Stark shift of 2-fluoropyrimidine at 8 kV/cm

Treat 2-fluoropyrimidine (SMILES Fc1ncccn1) as a rigid rotor with principal axes a, b and c, ignoring nuclear spin. Its calculated dipole (B3LYP/def2-SVPD) is 3.95 D along the a axis. With no angular momentum about the field, a state is a function of the field's direction n = (x, y, z) in the frame (a, b, c). In GHz, with its rounded rotational constants, a coupling of 0.5034 per D·kV/cm and L = −i n×∇ on the unit sphere,

H = 6.1 L_x² + 2.82 L_y² + 1.93 L_z² − 15.9x.

Bound its lowest eigenvalue E, and how well 8 kV/cm orients the dipole. All claims are about this model, not about experiment.

Bounds, including derived ones and any figure marked "at least", are rounded outwards (lower ones down, upper ones up). Gaps and percentages come from the printed bounds.

The field term alone gives E ≥ −15.9. To use the kinetic energy, take Barta's bound E ≥ min Hψ/ψ with ψ = exp(k·n). The linear part of this local energy is (4.75k_x − 15.9)x, when k_y = k_z = 0, and the rest is −6.1(n×k)_x² − 2.82(n×k)_y² − 1.93(n×k)_z². Cancelling the linear part, with k ≈ (3.35, 0, 0), proves E ≥ −31.6, worse than before. The better choice k = (1.5, 0, 0) has

Hψ/ψ ≈ −8.775x − 4.3425y² − 6.345z².

Add 6.346(x² + y² + z² − 1), which is zero, and complete the squares:

6.346(x − 0.6914)² + 2.003y² + 0.001z² − 9.3794.

Done in exact fractions, this gives E ≥ −9.380.

From above, k = (1.8, 0, 0) has |⟨n⟩| = coth 2|k| − 1/(2|k|) = 0.723717, with |k| = 1.80000, and energy (0.723717/1.80000)(2.375·1.8² − 15.9·1.8). Hence E ≤ −8.413.

For a convergent ladder, keep the spherical harmonics up to J, and within the rest replace the field term by its minimum, −15.9. That lowers H and leaves only shell J + 1 coupled; higher shells lie above 1.93(J + 2)(J + 3) − 15.9. At J = 0 the coupled levels solve E = −15.9²/[3(−11.15 − E)], the rest of shell 1 lies at −7.87 and −6.98, and the bound is the least of all these.

J | lower | Ritz (upper) | gap/|E| | time
0 | −17 | 0 | 201% | 4 ms
1 | −10.7 | −7.1 | 43% | 4 ms
2 | −8.55 | −8.34 | 2.5% | 5 ms
3 | −8.4578 | −8.4521 | 0.067% | 7 ms
4 | −8.456108 | −8.456028 | 0.00095% | 8 ms
5 | −8.4560918 | −8.4560911 | 8.3×10⁻⁶% | 10 ms

So the exponentials miss E by 11% from below and 0.51% from above, and the ladder passes them at J = 2 and J = 3. Second-order perturbation theory, −(15.9²/4.75)/3 = −17.74, is too low by at least 9.2. Harmonic libration about the field, with quanta 7.834 and 9.470, gives half their sum less 15.9, or −7.248, too high by at least 1.2.

E is concave in the field, and its slope against the relative field is −15.9⟨cos⟩, for the angle between dipole and field. At 7.92 and 8.08 kV/cm it is at least −8.34095 and −8.57147, against at most −8.45609 midway. So (−8.34095 + 8.45609)/0.01 ≤ 15.9⟨cos⟩ ≤ (−8.45609 + 8.57147)/0.01, and for 2-fluoropyrimidine ⟨cos⟩ lies in [0.7241, 0.7257]. The next eigenvalue of this H, 4.75 above E without a field, lies in [3.393565, 3.393578] by the last row's matrices, which is 11.8496 to 11.8497 above it.

Gaps and ratios use the printed bounds unless stated. Intermediate decimals and uncertified values are each rounded from full precision. The comparisons with E use the table's best bounds, which are tighter than the worked exponentials'.